Lehmann's bounds on three ¹Σ⁺ and two ³Σ⁺ levels of BH⁴⁺ at R = 0.3 bohr

Two electrons move in the continuum around fixed nuclei: B and H are a distance R apart, where R = 0.3. In atomic units Ĥ = h₁ + h₂ + 1/r₁₂, with h = −∇²/2 − 5/r_B − 1/r_H. Energies omit the nuclear repulsion, 5/0.3 ≈ 16.667. The point group is C∞v, of whose rotations about the z axis only multiples of 45° are used to sort the states. In each of the sectors ¹Σ⁺ (totally symmetric) and ³Σ⁺, the levels are E₀ ≤ E₁ ≤ …, with each multiplet counted once. Enclose the lowest few together.

Energy bounds are rounded outwards (lower ones and ρ down, upper ones up), and certified gaps are rounded up. Heights above E₀ and their percentages come from the printed bounds.

The states of h below −0.96 are counted by the eigenvalues above 1 of its Birman–Schwinger kernel. Expanding that in 1300 Sturmians, with a bound on the rest, shows that eigenvalue number 31 is at most 0.876, so there are only 30: 10×σ + 6×π + 3×δ + φ. Gaussian orbitals |i⟩ approximate those, and 5×σ + 3×π + δ more allow for correlation. Bounds on their residuals prove h ≥ Σ eᵢ|i⟩⟨i| − 0.96(1 − P), where P projects on all 43. These are the main ones used below, with their radius about the centre of charge, their mean inverse distance from each kind of centre (which shows where they sit) and their e:

orbital | √⟨r²⟩ | ⟨1/r_B⟩ | ⟨1/r_H⟩ | e
1σ | 0.329 | 5.16 | 3.17 | −15.542
2σ | 0.882 | 1.59 | 1.81 | −4.721
3σ | 1.15 | 1.38 | 1.10 | −4.167
4σ | 2.2 | 0.69 | 0.75 | −2.061
5σ | 1.9 | 0.67 | 0.68 | −2.013
6σ | 2.5 | 0.63 | 0.55 | −1.899

Without repulsion a configuration has its bare energy, the sum of its e. A state with an electron outside P is only known to lie above −15.542 − 0.96 = −16.502, a ceiling on every bound from these orbitals. Bazley's projection restores part of the repulsion: by Cauchy–Schwarz, 1/r₁₂ is at least the operator that is (Q r₁₂ Q)⁻¹ on a set Q of configurations and 0 elsewhere, so that replacement lowers every level.

Alone in Q, a configuration is lifted by 1/⟨r₁₂⟩, which is less than its true ⟨1/r₁₂⟩, while the others stay at their bare energies. The lowest few are:

sector | configuration | bare | ⟨r₁₂⟩ | bare + 1/⟨r₁₂⟩ | ⟨1/r₁₂⟩
¹Σ⁺ | (1σ)² | −15.542 − 15.542 = −31.084 | 0.4153 | −28.68 | 3.27
¹Σ⁺ | 1σ 2σ | −15.542 − 4.721 = −20.263 | 0.8284 | −19.06 | 1.65
¹Σ⁺ | 1σ 3σ | −15.542 − 4.167 = −19.709 | 1.095 | −18.80 | 1.29
¹Σ⁺ | 1σ 4σ | −15.542 − 2.061 = −17.603 | 2.053 | −17.12 | 0.698
¹Σ⁺ | 1σ 5σ | −15.542 − 2.013 = −17.555 | 1.767 | −16.99 | 0.675
³Σ⁺ | 1σ 2σ | −15.542 − 4.721 = −20.263 | 0.8986 | −19.15 | 1.34
³Σ⁺ | 1σ 3σ | −15.542 − 4.167 = −19.709 | 1.115 | −18.81 | 1.06
³Σ⁺ | 1σ 4σ | −15.542 − 2.061 = −17.603 | 2.064 | −17.12 | 0.626
³Σ⁺ | 1σ 5σ | −15.542 − 2.013 = −17.555 | 1.768 | −16.99 | 0.669
³Σ⁺ | 1σ 6σ | −15.542 − 1.899 = −17.441 | 2.372 | −17.02 | 0.537

That projection supplies a ρ ≤ Eₙ. Take the lowest n Ritz functions ψ of K correlated Gaussians, with upper bounds λ and residuals r = (Ĥ − λ)ψ. If their matrix of (Ĥ − x)(Ĥ − ρ) has k negative eigenvalues, then at least k levels lie between x and ρ, so Eₙ₋ₖ > x. That is Lehmann's bound. Even with half its kinetic energy, h is certified to stay above −29. So with T the electrons' kinetic energy and any s > 0, Ĥ + c ≥ (T + s)/2 for c = 58 + s/2. Dividing the product by Ĥ + c gives a weighted bound, in which (ρ + c)μ takes the place of ‖r‖² when x is near λ, for a certified μ ≥ 2⟨r|(T + s)⁻¹|r⟩. For comparison, "one by one" estimates the gap from applying that to single functions from the top down, each taking as its ρ the better of the result for the level above and Bazley's bound on it.

¹Σ⁺ has 15·16/2 (σ⊗σ) + 9·10/2 (π⊗π) + 4·5/2 (δ⊗δ) + 1·2/2 (φ⊗φ) = 176 configurations. With Q made from the lowest orbitals:

orbitals | size of Q | E₀ ≥ | E₁ ≥ | E₂ ≥ | E₃ ≥
1 | 1 | −28.676 | −20.263 | −19.709 | −17.603
2 | 3 | −28.660 | −19.709 | −19.048 | −17.603
4 | 4 | −28.652 | −19.709 | −19.047 | −17.603
5 | 7 | −28.593 | −19.050 | −18.742 | −17.603
7 | 16 | −28.588 | −19.003 | −18.741 | −17.441
13 | 22 | −28.585 | −19.001 | −18.740 | −17.441
18 | 47 | −28.568 | −18.987 | −18.704 | −17.056
30 | 83 | −28.560 | −18.986 | −18.694 | −17.055
36 | 117 | −28.469 | −18.923 | −18.633 | −17.013
43 | 176 | −28.144 | −18.821 | −18.552 | −16.981

Take n = 3, ρ = −16.981, s = 20 and c = 68. In brackets is each Ritz value's gap to its weighted lower bound, with both rounded outwards:

K | λ₀ | λ₁ | λ₂ | seconds
12 | −27.846 (1.316) | −18.580 (9.781) | −18.362 (8.348) | 1
24 | −27.940 (0.215) | −18.729 (2.696) | −18.484 (2.241) | 1.9
48 | −27.957 (0.026) | −18.770 (0.372) | −18.514 (0.273) | 4.5
96 | −27.9592 (0.0026) | −18.776 (0.031) | −18.517 (0.022) | 10
192 | −27.95942 (0.00025) | −18.7766 (0.0036) | −18.5180 (0.0021) | 22
384 | −27.959443 (0.000024) | −18.77670 (0.00070) | −18.51810 (0.00041) | 100

At K = 384, the certified gaps compare with the estimates from the matrix's diagonal alone:

level | ‖r‖²/(ρ − λ) | unweighted gap | μ(ρ + c)/(ρ − λ) | weighted gap | one by one
E₀ | 3.61/10.978443 ≈ 0.33 | 0.34 | 4.89×10⁻⁶·51.019/10.978443 ≈ 2.3×10⁻⁵ | 0.000024 | 2.6×10⁻⁵
E₁ | 3.06/1.79570 ≈ 1.7 | 2.2 | 2.44×10⁻⁵·51.019/1.79570 ≈ 0.00069 | 0.00070 | 0.0047
E₂ | 3.52/1.53710 ≈ 2.3 | 1.9 | 1.22×10⁻⁵·51.019/1.53710 ≈ 0.00040 | 0.00041 | 0.00040

level | leading configurations (uncertified) | best enclosure | height above E₀
E₀ | (1σ)² 99% | [−27.959467, −27.959443] | —
E₁ | 1σ 2σ 94% | [−18.77740, −18.77670] | [9.182043, 9.182767] (±0.0039%)
E₂ | 1σ 3σ 94% | [−18.51851, −18.51810] | [9.440933, 9.441367] (±0.0023%)

³Σ⁺ has 15·14/2 (σ⊗σ) + 9·8/2 (π⊗π) + 4·3/2 (δ⊗δ) = 147 configurations. With Q made from the lowest orbitals:

orbitals | size of Q | E₀ ≥ | E₁ ≥ | E₂ ≥
2 | 1 | −19.709 | −19.151 | −17.603
5 | 3 | −19.145 | −18.805 | −17.603
7 | 10 | −19.112 | −18.803 | −17.441
13 | 13 | −19.111 | −18.801 | −17.441
18 | 34 | −19.100 | −18.775 | −17.074
30 | 63 | −19.099 | −18.767 | −17.074
36 | 93 | −19.054 | −18.726 | −17.040
43 | 147 | −19.005 | −18.696 | −17.025

Take n = 2, ρ = −17.025, s = 20 and c = 68. In brackets is each Ritz value's gap to its weighted lower bound, with both rounded outwards:

K | λ₀ | λ₁ | seconds
8 | −18.710 (10.082) | −18.504 (7.629) | 0.6
16 | −18.919 (4.042) | −18.660 (1.293) | 1.3
32 | −18.983 (0.450) | −18.683 (0.311) | 2.4
64 | −18.991 (0.043) | −18.6877 (0.0329) | 5.8
128 | −18.9924 (0.0052) | −18.6881 (0.0034) | 15
256 | −18.99250 (0.00076) | −18.68821 (0.00051) | 44

At K = 256, the certified gaps compare with the estimates from the matrix's diagonal alone:

level | ‖r‖²/(ρ − λ) | unweighted gap | μ(ρ + c)/(ρ − λ) | weighted gap | one by one
E₀ | 3.62/1.96750 ≈ 1.8 | 2.3 | 2.90×10⁻⁵·50.975/1.96750 ≈ 0.00075 | 0.00076 | 0.0047
E₁ | 4.26/1.66321 ≈ 2.6 | 2.2 | 1.65×10⁻⁵·50.975/1.66321 ≈ 0.00051 | 0.00051 | 0.00051

level | leading configurations (uncertified) | best enclosure | height above E₀
E₀ | 1σ 2σ 95% | [−18.99326, −18.99250] | —
E₁ | 1σ 3σ 95% | [−18.68872, −18.68821] | [0.30378, 0.30505] (±0.21%)